Closing the window from above: BrF at 3.10 Å (singlet), in cc-pVDZ

BrF, with its nuclei 3.10 Å apart along z. We keep 14 electrons in 26 localized RHF/cc-pVDZ orbitals, and freeze 30 core electrons. Filled in Hartree–Fock: 1 = s(Br), 2 = px(Br), 3 = py(Br), 4 = σ(Br–F), 5 = s(F), 6 = px(F), 7 = py(F). Empty: 8 = σ*(Br–F). Outer (empty, and beyond the valence shells): 9–17 = s, px, py, pz, dxy, dyz, dz², dxz, dx²−y² on Br; 18–26 = s, px, py, pz, dxy, dyz, dz², dxz, dx²−y² on F.

H is the Hamiltonian in these orbitals, defined by its integrals rounded to doubles, and E₀ is its lowest singlet energy, in this finite basis and not the continuum. Energies are in millihartree, measured from the Hartree–Fock energy, rounded to −2671.54991 hartree. Hartree–Fock means the solution that our iterations reach, which need not be the lowest. Bounds are proved, rounding errors included, and other numbers are only computed. The bounds are rounded outwards, and the windows between them come from the printed numbers. A solve can stop short of its optimum, usually by under 0.1 millihartree, so two solves of the same program can differ slightly.

The energy of any singlet is an upper bound on E₀. There are C(26,7)·C(26,7) ≈ 4.3×10¹¹ determinants with S_z = 0, so we use selected configuration interaction. It repeatedly adds the configurations with the largest second-order energy per determinant, and diagonalizes again. A configuration holds every determinant with given orbital occupations, so the spin can be made exact. We then round the coefficients to integers that keep it exact, and sum the density matrices in integer arithmetic.

To gauge the correlation, we look at some of the strongest pair excitations, which move both electrons of a filled orbital i to an empty one a. Each couples to Hartree–Fock by K = (ia|ia) and lies Δ above it, so mixing in that one alone changes the energy by Δ/2 − √(Δ²/4 + K²).
Pair excitations: σ(Br–F) → σ*(Br–F) has K = 220 and Δ = 188, which give −145.2; px(F) → outer px(F) has K = 179 and Δ = 3105, which give −10.3; σ(Br–F) → outer pz(F) has K = 108 and Δ = 3176, which give −3.7; px(Br) → outer dxz(Br) has K = 78 and Δ = 1674, which give −3.6; py(Br) → outer dx²−y²(Br) has K = 78 and Δ = 1690, which give −3.6; s(Br) → σ*(Br–F) has K = 67 and Δ = 1331, which give −3.4; s(F) → outer s(F) has K = 124 and Δ = 5488, which give −2.8.

How fast the energy converges depends on the orbitals, so we try several kinds at equal size, drop the worst as we go, and grow the rest. Canonical orbitals diagonalize the Fock matrix, and MP2 natural orbitals diagonalize MP2's density matrix, in both cases without mixing orbitals of different Hartree–Fock occupation. The plain natural orbitals diagonalize the whole one-electron density matrix from a rough solve of the lower-bound program in the row “T2′ in full” below. The atom-centred orbitals are the localized ones, but with those that are far from both full and empty recombined to lie on single atoms as nearly as they can. We first grow two or more small pilot states, from starting points that the rough solve suggests. In each kind of orbitals we then start from the configurations nearest the occupations of the most promising pilot. If those configurations hold more than one low state, we try up to five and keep the best. The correction is that of second-order perturbation theory, and is no bound. Where a second-order correction has too many terms to sum, we estimate it from a random sample of them.

With about 5,000 determinants:
orbitals | weight of the leading configuration | E₀ ≤ | correction | their sum
canonical | 0.55 | −439.75 | −16.35 | −456.10
MP2 natural | 0.56 | −434.50 | −21.85 | −456.35
natural | 0.52 | −431.98 | −23.86 | −455.84
localized | 0.55 | −441.16 | −15.76 | −456.92
atom-centred | 0.90 | −442.00 | −15.43 | −457.43

With about 20,000 determinants:
orbitals | weight of the leading configuration | E₀ ≤ | correction | their sum
canonical | 0.54 | −447.25 | −9.43 | −456.68
MP2 natural | 0.54 | −443.95 | −12.35 | −456.30
natural | 0.51 | −441.83 | −14.47 | −456.30
localized | 0.54 | −448.03 | −8.31 | −456.34
atom-centred | 0.90 | −449.03 | −7.56 | −456.59
We drop the natural orbitals.

With about 100,000 determinants:
orbitals | weight of the leading configuration | E₀ ≤ | correction | their sum
canonical | 0.54 | −453.84 | −3.07 | −456.91
MP2 natural | 0.54 | −450.81 | −5.96 | −456.77
localized | 0.54 | −454.48 | −2.40 | −456.88
atom-centred | 0.89 | −454.92 | −1.83 | −456.75
We drop the MP2 natural orbitals.

With about 400,000 determinants:
orbitals | weight of the leading configuration | E₀ ≤ | correction | their sum
canonical | 0.54 | −455.88 | −0.97 | −456.85
localized | 0.53 | −456.13 | −0.67 | −456.80
atom-centred | 0.89 | −456.22 | −0.63 | −456.85
We drop the canonical orbitals.

With about 2 million determinants:
orbitals | weight of the leading configuration | E₀ ≤ | correction | their sum
localized | 0.53 | −456.62 | −0.23 | −456.85
atom-centred | 0.88 | −456.68 | −0.19 | −456.87

The best is −456.68, in atom-centred orbitals. Extrapolating their last two energies linearly to zero correction suggests E₀ ≈ −456.68 − 0.19·0.46/0.44 = −456.88.

To see which configurations matter, we also grow a small state in the localized orbitals. It starts in the same way, but from the occupations of the best state in the last table. With about 25,000 determinants it gives E₀ ≤ −449.10, and second-order perturbation theory would lower its energy by 7.1. Here are some of its leading configurations, listing at most twelve double excitations, where ² marks two electrons.
configuration | weight
Hartree–Fock | 0.54
σ(Br–F)² → σ*(Br–F)² | 0.32
σ(Br–F) → σ*(Br–F) | 0.050
σ(Br–F) → outer pz(F) | 0.0039
s(Br), σ(Br–F) → σ*(Br–F), outer dz²(Br) | 0.0037
px(Br), py(Br) → outer dxy(Br), outer dx²−y²(Br) | 0.0021
s(Br), σ(Br–F) → σ*(Br–F)² | 0.0020
px(F), py(F) → outer px(F), outer py(F) | 0.0020
σ(Br–F) → outer pz(Br) | 0.0018
s(Br), py(Br) → σ*(Br–F), outer dyz(Br) | 0.0016
σ(Br–F)², px(F), py(F) → σ*(Br–F)², outer px(F), outer py(F) | 0.0013
px(Br), py(Br), σ(Br–F)² → σ*(Br–F)², outer dxy(Br), outer dx²−y²(Br) | 0.0012
s(Br), py(Br), σ(Br–F) → σ*(Br–F)², outer dyz(Br) | 0.0012
py(F)² → outer py(F)² | 0.0012
σ(Br–F), s(F) → σ*(Br–F)² | 0.0012
σ(Br–F)² → σ*(Br–F), outer pz(F) | 0.0012
σ(Br–F), s(F) → σ*(Br–F), outer dz²(F) | 0.0011
s(F), py(F) → outer s(F), outer py(F) | 0.0011
px(Br), py(Br) → outer dyz(Br), outer dxz(Br) | 0.0010
σ(Br–F)², py(F) → σ*(Br–F), outer py(F), outer pz(F) | 8.6×10⁻⁴
σ(Br–F)², py(F)² → σ*(Br–F)², outer py(F)² | 7.6×10⁻⁴
σ(Br–F)², s(F), px(F) → σ*(Br–F)², outer s(F), outer px(F) | 7.0×10⁻⁴
By the number of electrons moved from their Hartree–Fock orbitals:
electrons moved | determinants | weight
0 | 1 | 0.5397
1 | 70 | 0.0581
2 | 1,600 | 0.3718
3 | 4,800 | 0.0129
4 | 13,000 | 0.0170
5 | 3,200 | 3.1×10⁻⁴
6 | 1,900 | 2.1×10⁻⁴
7 | 12 | 4.9×10⁻⁷
8 | 1 | 2.6×10⁻⁸

Only a lower bound can prove how near we are to E₀.

A lower bound L comes from a semidefinite program that writes H − L as a sum of squares, plus terms that vanish at this electron number and spin. The P, Q and G conditions supply the squares O†O in which O is a sum of terms a_p a_q (P), of terms a†_p a†_q (Q), or of terms a†_p a_q and a constant (G). The T2′ condition supplies (C + u)†(C + u) + (C + v)(C + v)†, whose three-body parts cancel. Here C is a sum of cubic terms a†_p a_q a_r, and u and v are sums of single annihilators. The T1 condition supplies C†C + CC† with C a sum of terms a_p a_q a_r. For a singlet, T1 and T2′ each split by the spin of C, into a doublet and a quartet part. The quartet part of T2′ has no u or v, so it is plain T2. The dual program minimizes the energy over one- and two-electron density matrices that give the vanishing terms a zero mean and no allowed square a negative one. No real state need have these relaxed density matrices. A square's mean is a quadratic form in its coefficients, so each condition says that this form's matrix has no negative eigenvalue. To write it, we normal-order the terms with respect to Hartree–Fock, and count distinct products of spin-orbital operators as orthonormal.

In the tables of lower bounds, each row adds its own conditions to P, Q and G. T2′ there means its doublet part. Before the bound comes the lowest eigenvalue of the added matrix at the relaxed density matrices of P, Q and G (in the last row, of T1 and the T2 quartet at those of T2′), in thousandths. A negative eigenvalue is a violation, and any above −0.05 is shown as 0.
conditions | T2′ triples | lowest eigenvalue | E₀ ≥ | window
P, Q and G alone | 0 | – | −568.61 | 111.93
T2 quartet | – | −11.2 | −538.65 | 81.97
T2′ in full | 17576 | −45.7 | −467.46 | 10.78
T2′, T1 and the T2 quartet | – | −2.8 | −464.68 | 8.00
So −464.68 ≤ E₀ ≤ −456.68. If the extrapolation is right, 0.20 of that window is the trial state's error and 7.80 the lower bound's.